Delsarte–Yudin bounds for 8 particles on the sphere S³ with the flat-topped repulsion exp(−r⁴)

N = 8 classical particles lie on the unit sphere in ℝ⁴, and r is the chord between two. The energy E sums exp(−r⁴) over all 28 pairs, and E₀ is its minimum. Particles may coincide.

Bounds, including those on the energy's second difference in N, are rounded outwards (lower ones down, upper ones up). Gaps and the slack on the trial come from the printed bounds.

Write exp(−r⁴) as f(t), with t = x·y = 1 − r²/2. The zonal polynomials of S³ are P₁ = t, P₂ = (4t² − 1)/3, P₃ = 2t³ − t, P₄ = (16t⁴ − 12t² + 1)/5, P₅ = (16t⁵ − 16t³ + 3t)/3, … By the addition theorem, each structure factor S_k = 1 + (1/4) Σ_pairs P_k(t) is a sum of squares. For h = Σ c_k P_k,
E = 32 c₀ − 4 h(1) + Σ_pairs (f − h) + 4 Σ_(k≥1) c_k S_k,
so E₀ ≥ 32 c₀ − 4 h(1) if h ≤ f and c₁, c₂, … ≥ 0. Numerically f = 0.176 + 0.454 P₁ + 0.453 P₂ + 0.173 P₃ − 0.0856 P₄ − 0.138 P₅ − 0.0615 P₆ + … The negative P₄ term rules out h = f.

Linear programs find h, and interval arithmetic proves h ≤ f. The dual optimum (uncertified) gives a particle w partners at each contact point t, and its first negative S_k shows the least degree worth trying next.
degree | t (w) with w ≥ 0.01 | f(t) | lower bound | next S_k ≤ −0.002 (k ≤ 20) | seconds
1 | −0.143 (7) | 0.005 | 0.150 | S₂ = −1.1 | 0.05
2 | −1 (1), 0 (6) | 1×10⁻⁷, 0.018 | 0.43957578 | – | 0.07

The best of 300 descents has, numerically, the same distances around every particle. Its pairs lie at t = −1 (×4), 0 (×24), where f = 1.125×10⁻⁷, 0.01832. Its S_k start 0, 0, 0, 3.2, 0, 1.1. Its verified energy gives 0.43957578 ≤ E₀ ≤ 0.43957579. Relative to the upper bound, the gap is 66% at degree 1 and under 0.0001% at 2.

A short certificate is exactly
h = 0.050365 + 0.14652 P₁ + 0.09615 P₂,
with h ≤ f proved on 16 subintervals. It has h(1) = 0.293035 against f(1) = 1, so E₀ ≥ 0.4395400. Its slack on the trial is 3.58×10⁻⁵. From unrounded values, the S_k supply under 0.1% of that. The table shares out the rest, assigning the trial's pairs to the nearest local minimum of f − h.
t | P₁, P₂ | f | h | pairs | share of slack
−1 | −1, 1 | 1×10⁻⁷ | −0.000005 | 4 | 57.1%
0 | 0, −0.333 | 0.018316 | 0.018315 | 24 | 42.9%
1 | 1, 1 | 1.000000 | 0.293035 | 0 | 0%

The same h gives E₀ ≥ 0.0251825N² − 0.1465175N for every N.
N | lower | upper
6 | 0.027 | 0.152
7 | 0.2083 | 0.2854
8 | 0.4395400 | 0.43957579
9 | 0.721 | 1.181
10 | 1.053 | 1.866
With the best bounds for 8, this puts E₀(9) − 2E₀(8) + E₀(7) between 0.05 and 0.59.